Building Bazley's bound for ¹A′, ³A′ and ³A″ in BeLiH⁶⁺ (isosceles triangle with apex angle 90°, R = 1 bohr)

Two electrons move in the continuum around fixed nuclei: Be and Li are each a distance R from H, at an angle of 90°, where R = 1. In atomic units Ĥ = h₁ + h₂ + 1/r₁₂, with h = −∇²/2 − 4/r_Be − 1/r_H − 3/r_Li. Energies omit the nuclear repulsion, 3/1 + 4/1 + 12/1.4142 ≈ 15.485. The point group is Cs, with Be at (0.63, 0, 0), H at (−0.17, −0.60, 0) and Li at (−0.78, 0.20, 0). In each of the sectors ¹A′ (totally symmetric), ³A′ and ³A″ (transforming like z), the levels are E₀ ≤ E₁ ≤ …, with each multiplet counted once. Which configurations carry the lower bound on E₀?

Bounds are rounded outwards (lower ones down, upper ones up). Gaps and percentages come from the printed numbers.

The states of h below −2.85 are counted by the eigenvalues above 1 of its Birman–Schwinger kernel. Expanding that in 1518 Sturmians, with a bound on the rest, shows that eigenvalue number 12 is at most 0.967, so there are only 11: 8×a′ + 3×a″. Gaussian orbitals |i⟩ approximate those, and 9×a′ + 4×a″ more, marked °, allow for correlation. Bounds on their residuals prove h ≥ Σ eᵢ|i⟩⟨i| − 2.85(1 − P), where P projects on all 24. These are the main ones used below, with their radius about the centre of charge, their mean inverse distance from each kind of centre (which shows where they sit) and their e:

orbital | √⟨r²⟩ | ⟨1/r_Be⟩ | ⟨1/r_H⟩ | ⟨1/r_Li⟩ | e
1a′ | 0.727 | 3.92 | 1.05 | 0.75 | −11.192
2a′ | 0.891 | 0.89 | 1.12 | 2.90 | −8.407
3a′ | 1.01 | 1.12 | 1.76 | 1.09 | −5.482
1a″ | 1.14 | 1.06 | 0.92 | 0.83 | −4.893
4a′ | 1.1 | 1.20 | 0.84 | 1.14 | −4.627
5a′ | 1.6 | 1.08 | 0.68 | 0.57 | −4.089
2a″ | 1.5 | 0.81 | 0.72 | 0.86 | −3.501
7a′ | 1.9 | 0.64 | 0.61 | 0.88 | −3.373
3a″ | 1.7 | 0.65 | 0.71 | 0.61 | −2.948
4a″° | 1.4 | 1.07 | 0.92 | 0.85 | −2.360
10a′° | 1.5 | 1.26 | 0.77 | 1.44 | −2.094
11a′° | 1.5 | 1.70 | 0.92 | 0.90 | −1.601
6a″° | 1.3 | 1.65 | 0.84 | 0.76 | −1.239
16a′° | 1.5 | 1.53 | 0.82 | 2.15 | −0.842
17a′° | 1.0 | 2.17 | 1.28 | 1.36 | 1.981

Without repulsion a configuration has its bare energy, the sum of its e. A state with an electron outside P is only known to lie above −11.192 − 2.85 = −14.042, a ceiling on every bound from these orbitals. Bazley's projection restores part of the repulsion: by Cauchy–Schwarz, 1/r₁₂ is at least the operator that is (Q r₁₂ Q)⁻¹ on a set Q of configurations and 0 elsewhere, so that replacement lowers every level. A bound is set either by an eigenvalue of the matrix inside Q or by something left outside. Q starts from the lowest configuration. Each later step adds the lowest one outside if that holds the bound down, and otherwise the one that gains most at that step. The first few give a certificate: with their bare energies D on a diagonal and a rounded matrix M ≥ Q r₁₂ Q, completing squares in D + M⁻¹ − x leaves as many negative ones as there are eigenvalues below x. That is done with the exact M⁻¹ and shown rounded, without terms under 0.0005, and rounding M and x can leave it a little below the table's row for the same configurations. The conclusions use each table's last row, and not these short certificates.

¹A′ has 17·18/2 (a′⊗a′) + 7·8/2 (a″⊗a″) = 181 configurations. From above, 256 correlated Gaussians give −20.1494, which leaves 2.2346 to recover from bare (1a′)².

added to Q | its bare energy | bound set by | E₀ ≥ | recovered
(1a′)² | −11.192 − 11.192 = −22.384 | Q's matrix | −20.626 | 78.7%
1a′ 5a′ | −11.192 − 4.089 = −15.281 | Q's matrix | −20.589 | 80.3%
1a′ 11a′° | −11.192 − 1.601 = −12.793 | Q's matrix | −20.555 | 81.8%
1a′ 2a′ | −11.192 − 8.407 = −19.599 | Q's matrix | −20.531 | 82.9%
1a′ 16a′° | −11.192 − 0.842 = −12.034 | Q's matrix | −20.509 | 83.9%
1a′ 17a′° | −11.192 + 1.981 = −9.211 | Q's matrix | −20.494 | 84.6%
1a′ 7a′ | −11.192 − 3.373 = −14.565 | Q's matrix | −20.479 | 85.3%
all 181 |  | Q's matrix | −20.340 | 91.5%

For the first three, with x = −20.558:

rows of M | rows of M⁻¹, to four decimals | diagonal of D + M⁻¹ − x
0.569  −0.133  −0.086 | 1.8399  0.2325  0.1858 | 0.0139
−0.133  1.348  −0.370 | 0.2325  0.8333  0.2497 | 6.1103
−0.086  −0.370  1.315 | 0.1858  0.2497  0.8429 | 8.6079

The quadratic form is about 8.608(v₃ + 0.022v₁ + 0.029v₂)² + 6.103(v₂ + 0.037v₁)² + 0.0014v₁². Outside Q nothing is below 1a′ 2a′ at −19.599, so E₀ ≥ −20.558, against the table's −20.555.

³A′ has 17·16/2 (a′⊗a′) + 7·6/2 (a″⊗a″) = 157 configurations. From above, 256 correlated Gaussians give −18.8202, which leaves 0.7788 to recover from bare 1a′ 2a′.

added to Q | its bare energy | bound set by | E₀ ≥ | recovered
1a′ 2a′ | −11.192 − 8.407 = −19.599 | Q's matrix | −18.885 | 91.7%
1a′ 4a′ | −11.192 − 4.627 = −15.819 | Q's matrix | −18.876 | 92.8%
2a′ 4a′ | −8.407 − 4.627 = −13.034 | Q's matrix | −18.869 | 93.7%
1a′ 7a′ | −11.192 − 3.373 = −14.565 | Q's matrix | −18.865 | 94.2%
2a′ 5a′ | −8.407 − 4.089 = −12.496 | Q's matrix | −18.862 | 94.6%
1a′ 16a′° | −11.192 − 0.842 = −12.034 | Q's matrix | −18.858 | 95.1%
2a′ 10a′° | −8.407 − 2.094 = −10.501 | Q's matrix | −18.855 | 95.5%
all 157 |  | Q's matrix | −18.832 | 98.5%

For the first three, with x = −18.871:

rows of M | rows of M⁻¹, to four decimals | diagonal of D + M⁻¹ − x
1.401  −0.164  −0.139 | 0.7324  0.0968  0.0731 | 0.0044
−0.164  1.229  0.015 | 0.0968  0.8266  0.0008 | 3.8786
−0.139  0.015  1.373 | 0.0731  0.0008  0.7357 | 6.5727

The quadratic form is about 6.573(v₃ + 0.011v₁)² + 3.879(v₂ + 0.025v₁)² + 0.0011v₁². Outside Q nothing is below 1a′ 3a′ at −16.674, so E₀ ≥ −18.871, against the table's −18.869.

³A″ has 17·7 (a′⊗a″) = 119 configurations. From above, 256 correlated Gaussians give −15.1724, which leaves 0.9126 to recover from bare 1a′ 1a″.

added to Q | its bare energy | bound set by | E₀ ≥ | recovered
1a′ 1a″ | −11.192 − 4.893 = −16.085 | Q's matrix | −15.275 | 88.8%
1a′ 4a″° | −11.192 − 2.360 = −13.552 | Q's matrix | −15.246 | 91.9%
1a′ 2a″ | −11.192 − 3.501 = −14.693 | Q's matrix | −15.237 | 92.9%
1a″ 5a′ | −4.893 − 4.089 = −8.982 | Q's matrix | −15.230 | 93.7%
1a′ 6a″° | −11.192 − 1.239 = −12.431 | Q's matrix | −15.225 | 94.2%
1a″ 11a′° | −4.893 − 1.601 = −6.494 | Q's matrix | −15.222 | 94.6%
5a′ 4a″° | −4.089 − 2.360 = −6.449 | Q's matrix | −15.219 | 94.9%
all 119 |  | Q's matrix | −15.192 | 97.9%

For the first three, with x = −15.238:

rows of M | rows of M⁻¹, to four decimals | diagonal of D + M⁻¹ − x
1.235  −0.290  −0.236 | 0.8719  0.1731  0.1129 | 0.0249
−0.290  1.368  0.142 | 0.1731  0.7721  −0.0429 | 2.4581
−0.236  0.142  1.605 | 0.1129  −0.0429  0.6434 | 1.1884

The quadratic form is about 2.458(v₂ + 0.070v₁ − 0.017v₃)² + 1.188(v₃ + 0.098v₁)² + 0.0014v₁². Outside Q nothing is below 1a′ 3a″ at −14.140, so E₀ ≥ −15.238, against the table's −15.237.

Taking out of the full Q every configuration with an orbital of one symmetry lowers the bounds by:

orbitals | ¹A′ | ³A′ | ³A″
a′ | 2.044 (to bare (1a′)²) | 0.767 (to bare 1a′ 2a′) | 0.893 (to bare 1a′ 1a″)
a″ | 0.022 | 0.002 | 0.893 (to bare 1a′ 1a″)

The full bounds took 12 s. In the vector that attains each (uncertified), the slack comes from the projected repulsion and from replacing h by e. Those two parts reach from the unrounded bound up to that vector's own true energy, and so need not add up to the gap to the Gaussians' upper bound. That gap is also given relative to the ionization energy (the ion's ground energy, from a separate trial function, less this level's upper bound: −11.186 + 20.149 = 8.963 for ¹A′, −11.186 + 18.820 = 7.634 for ³A′, −11.186 + 15.172 = 3.986 for ³A″).

sector | leading weights | true − projected repulsion | ⟨h₁ + h₂⟩ − bare | gap
¹A′ | (1a′)² 0.965, 1a′ 2a′ 0.028, 1a′ 5a′ 0.0023 | 2.1053 − 1.9091 = 0.1962 | 0.0170 | 0.1906 (2.1%)
³A′ | 1a′ 2a′ 0.997, 1a′ 4a′ 0.00080, 1a′ 3a′ 0.00057 | 0.7603 − 0.7567 = 0.0036 | 0.0087 | 0.0118 (0.15%)
³A″ | 1a′ 1a″ 0.976, 1a′ 2a″ 0.015, 1a′ 4a″° 0.0069 | 0.8582 − 0.8469 = 0.0113 | 0.0172 | 0.0196 (0.49%)